The order of the low levels of two electrons on four charges 2/3 (centred triangle, R = 2.5 bohr)

Two electrons move in the continuum around fixed point charges: X(2), X(3) and X(4) form an equilateral triangle, at a distance R from X(1) at its centre, where R = 2.5. In atomic units Ĥ = h₁ + h₂ + 1/r₁₂, with h = −∇²/2 − (2/3)/r_X(1) − (2/3)/r_X(2) − (2/3)/r_X(3) − (2/3)/r_X(4). Energies omit the Coulomb energy among the centres, 3·(4/9)/2.5 + 3·(4/9)/4.33 ≈ 0.841. The point group is D3h, with X(1) at (0, 0, 0), X(2) at (2.50, 0, 0), X(3) at (−1.25, 2.17, 0) and X(4) at (−1.25, −2.17, 0). Levels are numbered 1¹A₁′, 2¹A₁′, … in each sector. How much of their order can be proved?

Bounds are rounded outwards (lower ones down, upper ones up). Gaps come from the printed numbers.

The states of h below −0.161 are counted by the eigenvalues above 1 of its Birman–Schwinger kernel. Expanding that in 1540 Sturmians, with a bound on the rest, shows that eigenvalue number 31 is at most 0.966, so there are only 30: 7×a₁′ + 6×e′ + 4×a₂″ + 3×e″ + a₂′. Gaussian orbitals |i⟩ approximate those, and 2×a₁′ + 2×e′ + e″ more allow for correlation. Bounds on their residuals prove h ≥ Σ eᵢ|i⟩⟨i| − 0.161(1 − P), where P projects on all 38. These are the main ones used below, with their radius about the centre of charge, their mean inverse distance from each kind of centre (which shows where they sit) and their e:

orbital | √⟨r²⟩ | ⟨1/r_X(1)⟩ | ⟨1/r_X(2)⟩ | e
1a₁′ | 2.03 | 0.76 | 0.41 | −1.0043
1e′ | 3.02 | 0.40 | 0.44 | −0.7104
1a₂″ | 3.43 | 0.37 | 0.29 | −0.5328
2a₁′ | 3.93 | 0.49 | 0.32 | −0.5054
2e′ | 4.3 | 0.28 | 0.28 | −0.4073

Without repulsion a configuration has its bare energy, the sum of its e. A state with an electron outside P is only known to lie above −1.0043 − 0.161 = −1.1653, a ceiling on every bound from these orbitals. Bazley's projection restores part of the repulsion: by Cauchy–Schwarz, 1/r₁₂ is at least the operator that is (Q r₁₂ Q)⁻¹ on a set Q of configurations and 0 elsewhere, so that replacement lowers every level. Here Q holds all 1444 products, and the true Ĥ in the same space gives upper bounds (29 s). Each gap is relative to the level's distance below the one-electron ion at −1.004.

level | leading configuration (uncertified) | its bare energy | lower | upper | gap
1¹A₁′ | (1a₁′)² 87% | −1.0043 − 1.0043 = −2.0086 | −1.601 | −1.589 | 2.1%
1³E′ | 1a₁′ 1e′ 96% | −1.0043 − 0.7104 = −1.7147 | −1.437 | −1.433 | 0.93%
1¹E′ | 1a₁′ 1e′ 82% | −1.0043 − 0.7104 = −1.7147 | −1.360 | −1.350 | 2.9%
1³A₂″ | 1a₁′ 1a₂″ 90% | −1.0043 − 0.5328 = −1.5371 | −1.276 | −1.269 | 2.6%
1³A₁′ | 1a₁′ 2a₁′ 86% | −1.0043 − 0.5054 = −1.5097 | −1.264 | −1.259 | 2.0%
1¹A₂″ | 1a₁′ 1a₂″ 74% | −1.0043 − 0.5328 = −1.5371 | −1.243 | −1.234 | 3.9%
2¹A₁′ | 1a₁′ 2a₁′ 50% | −1.0043 − 0.5054 = −1.5097 | −1.220 | −1.210 | 4.9%
2¹E′ | 1a₁′ 2e′ 60% | −1.0043 − 0.4073 = −1.4116 | −1.200 | −1.196 | 2.1%
2³E′ | 1a₁′ 2e′ 77% | −1.0043 − 0.4073 = −1.4116 | −1.188 | −1.183 | 2.8%
1³A₂′ | (1e′)² 96% | −0.7104 − 0.7104 = −1.4208 | −1.180 | −1.176 | 2.3%

The same calculation puts every other level at −1.166 or above, so exactly 3·1 + 2·2 + 3·3 + 2·6 = 28 states lie lower, counting each level's spin and spatial degeneracy. The proved order is 1¹A₁′ < 1³E′ < 1¹E′ < 1³A₂″ < 1³A₁′ < 1¹A₂″ < 2¹A₁′ < 2¹E′ < 2³E′ < 1³A₂′. Repulsion puts 1³A₁′ below 1¹A₂″, although 1a₁′ 2a₁′ starts 0.0274 above 1a₁′ 1a₂″.

Separate Temple–Lehmann bounds with correlated Gaussians narrow 1¹A₁′ to [−1.59138412, −1.59137774], 1³E′ to [−1.4341750, −1.4341415], 1¹E′ to [−1.352545, −1.352423] and 2¹A₁′ to [−1.21282, −1.21218].

Where one configuration makes up at least half of both a triplet and a singlet of the same symmetry, the best of these enclosures test Hund's rule. The means are those of the pure configuration in each spin:

configuration | levels | ⟨r₁₂⟩ | ⟨1/r₁₂⟩ | singlet − triplet | lower level
1a₁′ 1e′ | 1³E′, 1¹E′ | 3.81, 2.92 | 0.301, 0.446 | [0.0815965, 0.0817520] | triplet
1a₁′ 1a₂″ | 1³A₂″, 1¹A₂″ | 3.95, 3.44 | 0.294, 0.375 | [0.026, 0.042] | triplet
1a₁′ 2a₁′ | 1³A₁′, 2¹A₁′ | 4.15, 3.92 | 0.281, 0.399 | [0.04618, 0.05182] | triplet
1a₁′ 2e′ | 2³E′, 2¹E′ | 4.48, 4.40 | 0.260, 0.288 | [−0.017, −0.008] | singlet